The magnetization curve of the spin-1 Heisenberg bond-alternating chain

Each cell n ∈ ℤ has spins aₙ and bₙ of length 1 (ħ = 1), and

H = H₀ − h Sᶻ_total, with H₀ = Σₙ [aₙ·bₙ + 0.5 bₙ·aₙ₊₁].

Bound M, the ground state's Sᶻ per cell, for h ≥ 0.

Bounds on energies, M and h are rounded outwards (lower ones down, upper ones up). Widths come from the printed bounds.

Let e(h) be the ground-state energy per cell. At h = 1.75, the translates of

K = 0.3 a₁·b₁ + 0.7 a₂·b₂ + 0.4 b₁·a₂ + 0.1 b₂·a₃ − 0.4 aᶻ₁ − 1.25 aᶻ₂ − 0.1 aᶻ₃ − 0.8 bᶻ₁ − 0.95 bᶻ₂

add up to H. The lowest sectors of K begin at −2.832 for total Sᶻ = 1 (45 states), −2.889 for 2 (30), −2.8932 for 3 (15) and −2.685 for 4 (5). So e(1.75) ≥ −2.894.

Below, L ≤ e comes in the same way from clusters of up to seven spins, with optimized weights. These are separate certificates, which are not printed, and L(1.75) = −2.858 improves on the bound from K. A matrix-product state with ⟨H₀⟩ ≤ ε and magnetization m (both rounded safely) gives e ≤ U = ε − hm, rounded up. Reversing all spins shows that M ≥ 0 for h > 0. A ground state at h is a trial state at h′, so (h′ − h)M ≤ U(h) − L(h′), and the best h′ on each side gives the last column. A cluster certificate proves M = 2 for h > 3.001.

h | ε | m | U | L | proved M
0 | −2.1889 | 0 | −2.1889 | −2.214 | within ±0.13
0.25 | −2.1796 | 0.0423 | −2.1901 | −2.223 | 0 to 0.22
0.5 | −2.1434 | 0.1388 | −2.2128 | −2.249 | 0 to 0.33
0.75 | −2.0696 | 0.256 | −2.2616 | −2.3 | 0.07 to 0.47
1 | −1.9445 | 0.3983 | −2.3428 | −2.377 | 0.18 to 0.62
1.25 | −1.7641 | 0.5585 | −2.4622 | −2.497 | 0.34 to 0.76
1.5 | −1.5244 | 0.7326 | −2.6233 | −2.652 | 0.50 to 0.94
1.75 | −1.208 | 0.9268 | −2.8299 | −2.858 | 0.71 to 1.09
2 | −1.0776 | 1 | −3.0776 | −3.102 | 0.87 to 1.22
2.25 | −0.5959 | 1.2283 | −3.3595 | −3.382 | 1.03 to 1.41
2.5 | −0.1637 | 1.4103 | −3.6894 | −3.712 | 1.22 to 1.56
2.75 | 0.3395 | 1.6018 | −4.0654 | −4.078 | 1.41 to 1.74
3 | 1.50001 | 2 | −4.49999 | −4.50001 | 1.68 to 2
3.25 | 1.5 | 2 | −5 | −5 | 2

The trial magnetization rises at every step of this grid until it saturates.

At h = 1.5, the rows 1.25 and 1.75 give (−2.497 + 2.6233)/0.25 ≤ M ≤ (−2.6233 + 2.858)/0.25. That interval depends on the cluster (a run of sites in the order a₁, b₁, a₂, …) as follows. The row a₁…a₃ beats the −2.894 of K on the same cluster, because K has simple weights in place of the optimal ones.

best of up to three clusters of each length, by the sum of both L | L(1.25) | L(1.75) | M(1.5) | width, as a part of saturation | time
a₁b₁a₂ | −2.719 | −3.003 | 0 to 1.52 | 76% | 0.04 s
b₁…a₃ | −2.58 | −2.916 | 0.17 to 1.18 | 51% | 0.06 s
a₁…a₃ | −2.524 | −2.883 | 0.39 to 1.04 | 33% | 0.2 s
a₁…b₃ | −2.502 | −2.865 | 0.48 to 0.97 | 25% | 0.4 s
first table (up to 7 spins) | −2.497 | −2.858 | 0.50 to 0.94 | 22% | 2 s

The rounded table can't prove an exactly flat plateau, but it limits how wide one can be. A state of magnetization M has ⟨H₀⟩ ≥ L + hM for every row of the first table. To be a ground state it must lie at or below every trial energy, which is possible only between the fields listed here for chosen values of M.

M | ⟨H₀⟩ ≥ | lowest h | highest h
0 | −2.214 | 0 | (−2.1434 + 2.214)/0.1388 ≤ 0.51
1 | −1.102 | (−1.102 + 1.5244)/(1 − 0.7326) ≥ 1.57 | (−0.5959 + 1.102)/(1.2283 − 1) ≤ 2.22